Torsional levels of difluoroacetaldehyde

Let φ be the H–C–C–O dihedral angle of difluoroacetaldehyde (SMILES O=CC(F)F). In cm⁻¹, on 2π-periodic functions,

H = −(d/dφ)F(d/dφ) + V, F = 2.2 + 0.03 cos φ − 0.17 cos 2φ,
V = 606 − 528 cos φ + 107 cos 2φ − 185 cos 3φ.

V was fitted to MP2/def2-TZVPP energies along a relaxed scan (rms error 5 cm⁻¹), and F to the inverse reduced moment of inertia; the rounded numbers define H. Let E₀ < E₁ < … be the levels whose states are even in φ. Bound the ground level E₀ and the spacings above it, and find what they prove about the shape of difluoroacetaldehyde. All claims are about this model, not about experiment.

Bounds, including derived ones, the tabulated min U and any figure marked "at least", are rounded outwards (lower ones down, upper ones up). Percentages come from the printed numbers.

Between 0° and 180°, V peaks at 76° (507.6) and 180° (1426.0). The well at 0° has V = 0.000 and V″ = 1765.00, so its harmonic quantum is √(2·2.06000·1765.00) = 85.275 and its harmonic ground level 42.638. The well at 93° has V = 498.277 and V″ = 648.711, so its harmonic quantum is √(2·2.36765·648.711) = 55.424 and its harmonic ground level 525.989.

For any S(φ), Barta's inequality with exp S gives E₀ ≥ min U, where U = V − (FS′)′ − FS′². A cosine series S makes U a polynomial in cos φ, whose minimum is checked by Sturm's theorem.

S = 14 cos φ gives U ≈ 382.1 − 497.5 cos φ + 339.7 cos 2φ − 187.1 cos 3φ − 8.3 cos 4φ, with the minima 28.8 at 0° and 32.7 at 92°.

S = 10.144 cos φ + 2.54098 cos 2φ gives a U with the minima 41.83432 at 0° and 41.83446 at 16°.

S = 14.064264 cos φ + 0.96823 cos 2φ + 0.2637496 cos 3φ gives a U with the minima 41.840517 at 0°, 41.840518 at 15° and 41.840624 at 60°.

cosines in S | best min U found | distance to the upper bound 41.840979, relative to the zero-point energy 41.8 | time
1 | 28.8 | 31% | 70 ms
2 | 41.8343 | 0.016% | 100 ms
3 | 41.84051 | 0.0011% | 200 ms

Excited levels need another argument. Keep cos mφ for m ≤ M. Within the omitted waves H ≥ 2m², and only the first 3 of them couple back, so a finite matrix bounds every level from below. That floor passes E₄ only from m ≈ √(516.8/2) = 16.1. The upper ends are Ritz values, and the results after this table use M = 32.

M | E₀ | E₄ | time
8 | [10, 45] | [280, 561] | 8 ms
12 | [41.70, 41.91] | [394, 527] | 10 ms
16 | [41.84048, 41.84148] | [479, 519] | 10 ms
20 | [41.840977, 41.840981] | [516.75, 516.87] | 20 ms
24 | [41.840978, 41.840979] | [516.82256, 516.82295] | 20 ms
28 | [41.840978, 41.840979] | [516.822731, 516.822733] | 20 ms
32 | [41.840978, 41.840979] | [516.822731, 516.822732] | 30 ms

In this table Barta's bound with 3 cosines is passed at M = 20. The lowest harmonic level, 42.638, is too high by at least 0.79.

With E₁ in [200.3487, 200.3488], the spacing E₁ − E₀ is 158.50 to 158.51. The same truncation works in the other sector, where the bounds are subtracted before rounding. Among sin mφ, the lowest level is 81.352 to 81.353 above E₀. E₀ is about 465.8 below the lowest peak, at 76°.

Which levels belong to the well at 93°? A Ritz vector's residual, over the certified distance to the neighbouring levels, bounds the error in any probability (Davis–Kahan), here by 3×10⁻⁵. The weights from 76° to 180°, with its symmetric images, are:

level | energy | weight
E₀ | [41.840978, 41.840979] | ≤ 0.001
E₁ | [200.3487, 200.3488] | ≤ 0.001
E₂ | [340.1536, 340.1537] | ≤ 0.001
E₃ | [454.7613, 454.7614] | [0.005, 0.006]
E₄ | [516.822731, 516.822732] | [0.572, 0.573]

So E₄ is the first of these levels to lie mostly in that range. But it is above the well's rim, 507.6, so it is not a separate conformer.

Gaps and ratios use the printed bounds unless stated. Intermediate decimals and uncertified values are each rounded from full precision, but the harmonic levels use the printed ones.